Using the spin of an open shell in a 2-RDM bound: 6 electrons in 6 orbitals of FeN⁺ at 1.80 Å

FeN⁺, with its nuclei 1.80 Å apart along z. We keep 6 electrons in 6 atom-centred combinations of ROHF/def2-SVP orbitals of the triplet, and freeze the other 26. They are 1 = dz²(Fe), 2 = dxz(Fe), 3 = px(N), 4 = dx²−y²(Fe), 5 = dyz(Fe), 6 = pz(N).

H = Σ h_pq E_pq + ½ Σ (pq|rs)(E_pq E_rs − δ_qr E_ps), where E_pq = a_p†a_q + b_p†b_q, and a and b annihilate up and down electrons. Our bounds are for this finite model, defined by these rounded integrals, with h_pq = h_qp, (pq|rs) = (qp|rs) = (rs|pq) and all others zero. All energies are in millihartree.
h11 = −4155, h22 = −4032, h33 = −2363, h44 = −4041, h55 = −4073, h66 = −2433, h14 = −12, h16 = 66, h23 = 54, h46 = 5
(11|11) = 913, (11|22) = 842, (11|33) = 294, (11|44) = 836, (11|55) = 844, (11|66) = 305, (22|22) = 858, (22|33) = 300, (22|44) = 816, (22|55) = 804, (22|66) = 305, (33|33) = 644, (33|44) = 283, (33|55) = 303, (33|66) = 623, (44|44) = 926, (44|55) = 841, (44|66) = 288, (55|55) = 885, (55|66) = 313, (66|66) = 751
(12|12) = 21, (13|13) = 1, (14|14) = 40, (15|15) = 27, (16|16) = 4, (23|23) = 5, (24|24) = 35, (25|25) = 33, (26|26) = 2, (34|34) = 1, (35|35) = 2, (36|36) = 35, (45|45) = 33, (56|56) = 3
(11|14) = −1, (11|16) = 10, (11|23) = −32, (11|46) = 3, (22|14) = −14, (22|16) = 8, (22|23) = −32, (22|46) = 2, (33|16) = −9, (33|23) = −6, (33|46) = −2, (44|14) = 1, (44|16) = 9, (44|23) = −31, (44|46) = 3, (55|14) = 19, (55|16) = 9, (55|23) = −31, (55|46) = 3, (66|14) = 2, (66|16) = −9, (66|23) = −7, (66|46) = −2
(12|13) = −1, (12|24) = 7, (12|34) = −1, (12|36) = −1, (14|23) = 1, (14|46) = 1, (15|45) = −11, (15|56) = 1, (16|23) = −2, (23|46) = −1, (24|34) = −2, (24|36) = −2, (25|35) = −2, (26|34) = −1, (26|36) = 1, (34|36) = −1, (45|56) = −1

How cheaply can we narrow the window on the energy E of the lowest triplet, and how much comes from its spin alone? The variational 2-RDM (two-electron reduced density matrix) lower bound, or bootstrap, is a semidefinite program. Its unknowns are the one- and two-body moments (expectation values), and it minimizes ⟨H⟩ under conditions that the true state meets. The moments that it finds, the minimizer, need not be those of any state. They can be taken real, and averaged over spin rotations and the changes of orbitals' signs that leave H unchanged. For an open shell, averaging over rotations makes the program smaller but the bound weaker. We start with the sum rules ⟨N⟩ = 6, ⟨E_pq N⟩ = 6⟨E_pq⟩ and ⟨S²⟩ = 2, and with ⟨O†O⟩ ≥ 0 for every O that removes two electrons (the P condition), adds two (Q) or moves one (G). Our plan from the start is to take the state with Sz = S in place of the average over rotations. In the first step we compare that with some cheap conditions, and then we set a target for the gap. At each later step we try further conditions, going on to larger ones, up to a limit, if none gains much. We shortlist them by their results, and from that list keep the cheapest that meets the target, or else the cheapest that gains at least nine tenths as much as the best.

For orbital 1, say, α1 = a1†a1, β1 = b1†b1, α1′ = 1 − α1, n1 = E11, q1 = n1 − 1, S1 is its spin, and s1 projects on single occupation. A configuration lists the number of electrons in each orbital. The upper bound comes from a truncated configuration-interaction (CI) trial state, here CI with a fixed number of electrons in each group of orbitals (2 in {1,6}, 2 in {2,3}, 1 in {4}, 1 in {5}), at −13418.83. Its main configurations, with their weights rounded down, are 111111 66.8%, 211110 14.9%, 120111 12.9%, 202110 2.2%, 020112 1.3%, 011112 0.57%. We build several such states with the help of full CI, which is affordable here, and pick one with a small error. Full CI also guides the search, by showing how much is left to gain. Numbers are computed in floating point unless they are called proved. Proved bounds are rounded outwards. Unproved energies and gains can be off by 1 in their last digit, as we round them so that they add up. Working uses the printed numbers, an expectation value given without working uses the unrounded moments, and a 0 may be a small number rounded.

Step 1. P, Q and G give −13462.34, which leaves a gap of 43.51. We show a few of the moments, rounded, in units of 10⁻³. We mostly pick ones that differ a lot from the trial state's, or that a test below depends on.
moment | meaning | trial state | minimizer
q3 | excess electrons in px(N) | −122 | −167
s1 | dz²(Fe) singly occupied | 802 | 764
q3q6 | excess electrons in px(N) times excess electrons in pz(N) | −31 | −98
S1·S6 | spin correlation of dz²(Fe) and pz(N) | −458 | −527
S2·S3 | spin correlation of dxz(Fe) and px(N) | −444 | −527
S5·S6 | spin correlation of dyz(Fe) and pz(N) | −216 | −105
E64 | an electron from dx²−y²(Fe) to pz(N) | 0 | −75
Against the trial state, the minimizer changes the terms of H that move no electrons by −38.6. Among the others, it saves most on moving an electron from dx²−y²(Fe) to pz(N) (−2.2), then a pair from px(N) to pz(N) (−1.5), then an electron from dxz(Fe) to px(N) (−1.2).

To find the numbered tests, we scan thousands of simple inequalities at the minimizer, and pick a few that it breaks, favouring short ones with a large estimated gain.

(1) X = −q3 − q6, or 2 less the electrons in px(N) and pz(N), takes integer values, so X² ≥ X.
⟨X⟩ = ⟨−q3 − q6⟩ = −(−167) − (−191) = 358
⟨X²⟩ = ⟨2 − s3 − s6 + 2 q3q6⟩ = 2000 − 775 − 766 + 2(−98) = 263
⟨½X(X − 1)⟩ = ½(263) − ½(358) = −47.5, which is impossible. The trial state gives 15.8. Mixing in 47.5/63.3 ≈ 75% of the trial state would repair it, so alone it can close at most that much of the gap.

Erdahl's T2 condition is ⟨O†O + OO†⟩ ≥ 0 for any sum O of products of a creator followed by two annihilators. The three-body terms cancel.
(2) This tests the spins and occupations of dz²(Fe), dyz(Fe) and pz(N) with the T2 operators u = a5†a1a6, v = b5†b1a6 and w = b5†a1b6, writing (u,v) for ⟨u†v + vu†⟩.
(u,u) = ⟨α1α5′α6 + α1′α5α6′⟩ = ⟨α5 − α1α5 + α1α6 − α5α6⟩ = 501 − 358 + 16 − 168 = −9, which is already impossible
(v,v) = ⟨β1β5′α6 + β1′β5α6′⟩ = ⟨β5 − β1β5 + β1α6 − β5α6⟩ = 501 − 358 + 367 − 238 = 272
(w,w) = ⟨α1β5′β6 + α1′β5β6′⟩ = ⟨β5 − α1β5 + α1β6 − β5β6⟩ = 501 − 239 + 367 − 168 = 461
(u,v) = ⟨a1†b5†b1a5⟩ = −119
(u,w) = ⟨a5†b6†b5a6⟩ = 70
(v,w) = ⟨−a1†b6†b1a6⟩ = −351
For O = 4u + 3v + w, (O,O) = 16(−9) + 9(272) + 461 + 24(−119) + 8(70) + 6(−351) = −1637, which is impossible. The trial state gives 67.

(3) W = 3 S1·S6 − 5 S1·S4 vanishes unless dz²(Fe) has an unpaired electron. If only orbital 6 has one too, W ≥ −9/4, and if only 4 has, W ≥ −5/4. If both have, W is −½ in the quartet and −3 or 4 in the doublets. So W ≥ −3 s1.
⟨3 s1 + 3 S1·S6 − 5 S1·S4⟩ = 3(764) + 3(−527) − 5(190) = −239, which is impossible. The trial state gives 138. So alone it can close at most 239/377 ≈ 63% of the gap.

T1 is like T2, but for products of three annihilators. T2′ extends T2 by letting each of its two squares add its own single annihilators, on any of the same orbitals, to O. Three sets in braces give the orbitals for each of O's three factors. Doublet or quartet limits O to that spin. We can ask that a few orbitals have a positive reduced density matrix, with only the electron numbers and spins that the other orbitals can complete. Its higher moments are new unknowns, shared with any other condition on those orbitals.
A condition's cost is its number of Lagrange multipliers: one for an equation or inequality, and r(r + 1)/2 for each spin block with r rows, which makes 2034 for P, Q and G. Its least eigenvalue is that of its matrix at the current minimizer, in the moments' units, with a row for each distinct product of operators. Its gain is the rise in the bound when we add it and solve again. A density matrix has a row for each allowed state. Higher moments are chosen to make the least eigenvalue as large as possible, even where kept conditions share them.
Instead of averaging over rotations, we can take the member |ψ⟩ of the multiplet with Sz = S. Its up and down moments are then separate unknowns, the sum rules say that N↑ − 4, N↓ − 2 and S₊ = Σ a_p†b_p annihilate it, and each block has one change in Sz instead of one spin.
To search for good orbitals for a type of condition, we estimate the gains of many choices, solve with up to three of the most promising, and list the best. Other candidates may just take the orbitals of a numbered test. In all we solve with 13 conditions, and list 10.
condition | cost | least eigenvalue | gain
(1) alone | 1 | – | 11.36
(3) alone | 1 | – | 1.48
T2 on {5}†{1}{6} | 4 | −67 | 1.81
density matrix of {3,6} | 15 | −6.0 | 11.36
density matrix of {1,5,6} | 103 | −7.3 | 2.16
(3) for every choice of orbitals | 120 | – | 2.44
quartet T1 | 210 | −12 | 0.20
T1 on {1,2,6}{3,5,6}{1,3,4,6} | 1299 | −74 | 11.46
T2′ on {1,3,5,6}†{2,3}{3,5,6} | 1695 | −69 | 7.13
P, Q and G for Sz = S | 5772 | – | 14.06
Taking Sz = S gains most in this table, but we put a low cap on the others' cost. Adding all of T1 instead would gain 15.60 at a cost of 2695. As planned, we take Sz = S from now on, and the gap falls to 29.45. We set a target of 4.

Step 2.
moment | meaning | trial state | minimizer
q3q6 | excess electrons in px(N) times excess electrons in pz(N) | −31 | −83
α1 − β1 | spin density of dz²(Fe) | 455 | 429
α2 − β2 | spin density of dxz(Fe) | 520 | 480
S1·S3 | spin correlation of dz²(Fe) and px(N) | −182 | −127
E64 | an electron from dx²−y²(Fe) to pz(N) | 0 | −80

The negative eigenvalues of the whole T1 matrix, over spin orbitals, add up to −580 in those units, with most weight on products of the orbitals 124 (6%), 136 (5%), 236 (5%) and 122 (5%). Those of T2 add up to −2655, led by 3†23 (3%), 6†16 (3%), 3†12 (2%) and 2†36 (2%).

Spin-resolved P, Q and G count only the part of O|ψ⟩ whose spin equals its Sz = M ≥ 0. With O′ = [S₊, O] and O″ = [S₊, O′], its squared norm is ⟨O†O⟩ − ⟨O′†O′⟩/(2M + 2) + ⟨O″†O″⟩/(2(2M + 2)(2M + 3)).
(4) O = a3b6 + b3a6 leads to M = 1, and has O′ = 2 b6b3 and O″ = 0.
⟨O†O⟩ = ⟨β3α6 + α3β6 − 2 a3†b6†b3a6⟩ = 77 + 68 − 2(−44) = 233
⟨O′†O′⟩ = ⟨4 β3β6⟩ = 4(334) = 1336
So the part with that spin has a squared norm proportional to 4⟨O†O⟩ − ⟨O′†O′⟩ = 4(233) − 1336 = −404, which is impossible. The trial state gives 83.

(5) X = q4 − q3 − q6 takes integer values, so X² ≥ X.
⟨X⟩ = ⟨q4 − q3 − q6⟩ = 1 − (−165) − (−188) = 354
⟨X²⟩ = ⟨1 − α3 − β3 + 3 α4 + 3 β4 − α6 − β6 + 2 α3β3 − 2 α3α4 − 2 β3α4 − 2 α3β4 − 2 β3β4 + 2 α3α6 + 2 β3α6 + 2 α3β6 + 2 β3β6 + 2 α4β4 − 2 α4α6 − 2 β4α6 − 2 α4β6 − 2 β4β6 + 2 α6β6⟩ = 1000 − 237 − 598 + 3(935) + 3(66) − 243 − 569 + 2(23) − 2(196) − 2(588) − 2(42) − 2(12) + 2(85) + 2(77) + 2(68) + 2(334) + 2(4) − 2(192) − 2(47) − 2(560) − 2(10) + 2(17) = 278
⟨½X(X − 1)⟩ = ½(278) − ½(354) = −38, which is impossible. The trial state gives 15.8.

Braces limit O to some orbitals.
We solve with 15 conditions, and list 10.
condition | cost | least eigenvalue | gain
(5) for every choice of orbitals | 60 | – | 4.70
T2 on {5,6} | 116 | −7.3 | 0.03
density matrix of {3,4,6} | 205 | – | 9.36
density matrix of {1,3,6} | 205 | – | 17.85
T2′ on {5,6} | 216 | −7.3 | 0.03
spin-resolved P | 906 | −66 | 1.95
spin-resolved Q | 906 | −66 | 1.57
T1 on {1,6}{2,3}{1,2,3,4,6} | 1128 | −34 | 4.52
T2 on {2,3}†{1,6}{1,2,3,6} | 1300 | −32 | 2.54
spin-resolved G | 3960 | −115 | 3.79
We keep the density matrix of {1,3,6}, and the gap falls to 11.60.

Step 3. The unit is now 10⁻⁴.
moment | meaning | trial state | minimizer
α2 − β2 | spin density of dxz(Fe) | 5196 | 4903
α3 − β3 | spin density of px(N) | −3798 | −3531
S1·S3 | spin correlation of dz²(Fe) and px(N) | −1815 | −1397
S2·S6 | spin correlation of dxz(Fe) and pz(N) | −1757 | −1467
E32 | an electron from dxz(Fe) to px(N) | 5583 | 6106

The negative eigenvalues of T1 add up to −3984, led by 124 (6%), 234 (6%), 136 (5%) and 236 (4%). Those of T2 add up to −15829, led by 6†16 (2%), 2†23 (2%), 3†26 (2%) and 3†23 (2%).

(6) O = b1†b6† leads to M = 0, and has O′ = b1†a6† + a1†b6† and O″ = 2 a1†a6†.
⟨O†O⟩ = ⟨1 − β1 − β6 + β1β6⟩ = 548
⟨O′†O′⟩ = ⟨2 − α1 − β1 − α6 − β6 + β1α6 + α1β6 − 2 a1†b6†b1a6⟩ = 1424
⟨O″†O″⟩ = ⟨4 − 4 α1 − 4 α6 + 4 α1α6⟩ = 206
So the part with that spin has a squared norm proportional to 12⟨O†O⟩ − 6⟨O′†O′⟩ + ⟨O″†O″⟩ = 12(548) − 6(1424) + 206 = −1762, which is impossible. The trial state gives 65.

We solve with 14 conditions, and list 9.
condition | cost | least eigenvalue | gain
(6) alone | 1 | – | 0.17
density matrix of {2,3,6} | 205 | – | 4.78
T2′ on {1,4} | 216 | −13 | 0.01
T2 on {1,4,6}†{2,3}{2,3} | 252 | −164 | 1.07
T1 on {2,3}{2,6}{1,3,6} | 400 | −180 | 1.74
spin-resolved Q | 906 | −280 | 0.45
spin-resolved P | 906 | −297 | 0.50
T2 on {2,3,4} | 1422 | −122 | 0.40
spin-resolved G | 3960 | −563 | 1.27
We keep the density matrix of {2,3,6}, and the gap falls to 6.82.

Step 4.
moment | meaning | trial state | minimizer
α4 − β4 | spin density of dx²−y²(Fe) | 8635 | 8453
α6 − β6 | spin density of pz(N) | −3500 | −3317
S2·S6 | spin correlation of dxz(Fe) and pz(N) | −1757 | −1525
E64 | an electron from dx²−y²(Fe) to pz(N) | 0 | −1333
E52² | a pair from dxz(Fe) to dyz(Fe) | 0 | −43
Against the trial state, the minimizer changes the terms of H that move no electrons by +2.4. Among the others, it saves most on moving an electron from dx²−y²(Fe) to pz(N) (−3.9), then an electron from dxz(Fe) to px(N) (−2.3).

The negative eigenvalues of T1 add up to −4031, led by 136 (7%), 124 (7%), 234 (6%) and 236 (6%). Those of T2 add up to −16110, led by 6†36 (2%), 3†36 (2%), 6†23 (2%) and 3†16 (2%).

(7) O = a2a3 leads to M = 0, and has O′ = a3b2 + b3a2 and O″ = −2 b3b2.
⟨O†O⟩ = ⟨α2α3⟩ = 710
⟨O′†O′⟩ = ⟨β2α3 + α2β3 − 2 a2†b3†b2a3⟩ = 1487 + 5863 − 2(2871) = 1608
⟨O″†O″⟩ = ⟨4 β2β3⟩ = 4(52) = 208
So the part with that spin has a squared norm proportional to 12⟨O†O⟩ − 6⟨O′†O′⟩ + ⟨O″†O″⟩ = 12(710) − 6(1608) + 208 = −920, which is impossible. The trial state gives 46.

(8) An orbital that is empty or doubly occupied acts as a spin ½ (Anderson's pseudospin), which adding a pair flips. W = ¼[(n2 − 1)(n5 − 1) − (E25² + E52²)] is a product of the pseudospins of dxz(Fe) and dyz(Fe). It is ¼ or −¾ if neither is singly occupied, and otherwise 0. So W ≤ ¼(1 − s5).
⟨¼(1 − s5) − W⟩ = ⟨¼ α2 + ¼ β2 − ¼ α2α5 − ¼ β2α5 − ¼ α2β5 − ¼ β2β5 + ½ α5β5 + a5†b5†b2a2⟩ = ¼(8118) + ¼(3072) − ¼(7734) − ¼(2985) − ¼(424) − ¼(59) + ½(11) + (−22) = −19.5, which is impossible. The trial state gives 0.

We solve with 15 conditions, and list 10.
condition | cost | least eigenvalue | gain
density matrix of {2,5} | 26 | – | 0.04
(8) for every choice of orbitals | 30 | – | 0.03
density matrix of {1,2,4} | 205 | – | 0.94
T2′ on {2,5} | 216 | −41 | 0.03
spin-resolved Q | 906 | −160 | 0.22
spin-resolved P | 906 | −89 | 0.24
T1 on {1,2}{4,6}{1,3,4,6} | 1002 | −191 | 1.61
T2 on {1,4,6}†{2,3}{2,3,4} | 1212 | −154 | 0.90
T2 on {1,4,6} | 1422 | −110 | 0.22
spin-resolved G | 3960 | −211 | 1.01
We keep T1 on {1,2}{4,6}{1,3,4,6}, and the gap falls to 5.21.

Step 5.
moment | meaning | trial state | minimizer
s4 | dx²−y²(Fe) singly occupied | 10000 | 9887
α2 − β2 | spin density of dxz(Fe) | 5196 | 4939
α3 − β3 | spin density of px(N) | −3798 | −3642
S3·S4 | spin correlation of px(N) and dx²−y²(Fe) | −2623 | −2353
E64 | an electron from dx²−y²(Fe) to pz(N) | 0 | −1257

The negative eigenvalues of T1 add up to −2179, led by 236 (5%), 136 (5%), 125 (5%) and 344 (4%). Those of T2 add up to −8139, led by 6†36 (2%), 1†36 (2%), 3†36 (2%) and 3†23 (2%).

We solve with 19 conditions, and list 11.
condition | cost | least eigenvalue | gain
density matrix of {1,2,5} | 205 | – | 0.26
T2′ on {2,5} | 216 | −17 | 0.02
spin-resolved Q | 906 | −78 | 0.11
spin-resolved P | 906 | −92 | 0.13
T2 on {2,3}†{1,6}{4,5,6} | 1166 | −92 | 0.21
T1 on {1,2,6}{1,2,6}{2,3,4,6} | 1178 | −105 | 0.44
T2 on {1,4,5} | 1422 | −50 | 0.09
T2′ on {1,2,5} | 1896 | −59 | 0.09
T1 on {1,2,3,4,6} | 2660 | −131 | 1.19
T2 on {2,3,4}†{1,6}{1,2,4,6} | 2892 | −104 | 0.22
spin-resolved G | 3960 | −135 | 0.47
We keep T1 on {1,2,3,4,6}, and the gap falls to 4.02.

Step 6.
moment | meaning | trial state | minimizer
α2 − β2 | spin density of dxz(Fe) | 5196 | 5079
α3 − β3 | spin density of px(N) | −3798 | −3683
S3·S4 | spin correlation of px(N) and dx²−y²(Fe) | −2623 | −2390
E64 | an electron from dx²−y²(Fe) to pz(N) | 0 | −1169
E53² | a pair from px(N) to dyz(Fe) | 0 | 62

The negative eigenvalues of T2 add up to −3898, led by 5†12 (3%), 6†25 (3%), 5†45 (3%) and 5†16 (2%).

(9) W = ¼[(n3 − 1)(n5 − 1) + (E35² + E53²)] is a product of the pseudospins of px(N) and dyz(Fe). It is ¼ or −¾ if neither is singly occupied, and otherwise 0. So W ≤ ¼(1 − s5).
⟨¼(1 − s5) − W⟩ = ⟨¼ α3 + ¼ β3 − ¼ α3α5 − ¼ β3α5 − ¼ α3β5 − ¼ β3β5 + ½ α5β5 − a5†b5†b3a3⟩ = ¼(2542) + ¼(6225) − ¼(2071) − ¼(6181) − ¼(446) − ¼(71) + ½(19) − 31 = −22, which is impossible. The trial state gives 0.

We solve with 10 conditions, and list 7.
condition | cost | least eigenvalue | gain
density matrix of {3,5} | 26 | – | 0.03
density matrix of {1,2,5} | 205 | – | 0.35
spin-resolved P | 906 | −56 | 0.14
spin-resolved Q | 906 | −79 | 0.13
T2′ on {2,3,5} | 1896 | −54 | 0.17
T2 on {2,3,5}†{1,4}{2,3,5} | 3312 | −91 | 0.20
spin-resolved G | 3960 | −122 | 0.33
The last addition has raised the gain of the density matrix of {1,2,5} from 0.26 to 0.35. We keep the density matrix of {3,5}, and the gap falls to 3.99.

That meets the target. All three spin-resolved conditions, in place of our additions, would leave 25.47. Leaving out each addition in turn would lose 5.75, 3.89, 0.00, 1.21 and 0.03. So T1 on {1,2}{4,6}{1,3,4,6}, the costliest that the target can spare, could now be dropped, which would save 1002 and leave a gap of 3.99. For comparison, P, Q and G for Sz = S would leave 21.38 with all of T1 at a cost of 8610, or 13.20 with all of T2′ at a cost of 109632.

For the conditions that we kept, the Lagrange multipliers write H as a constant plus terms with nonnegative expectation values (a sum-of-squares certificate, too long to print). Rounding them and the trial state, checking in exact arithmetic and rounding the result outwards proves −13422.82 ≤ E ≤ −13418.82.
Evaluating the certificate in the trial state shows where the remaining gap is, rounded so as to add up: 0.07 in P, 0.19 in Q, 1.57 in G, 0.15 in the density matrix of {1,3,6}, 0.19 in the density matrix of {2,3,6} and 1.82 in T1 on {1,2,3,4,6}. The other conditions have under 0.01 each. Full CI gives −13420.63, so 1.80 of the gap is the trial state's own error.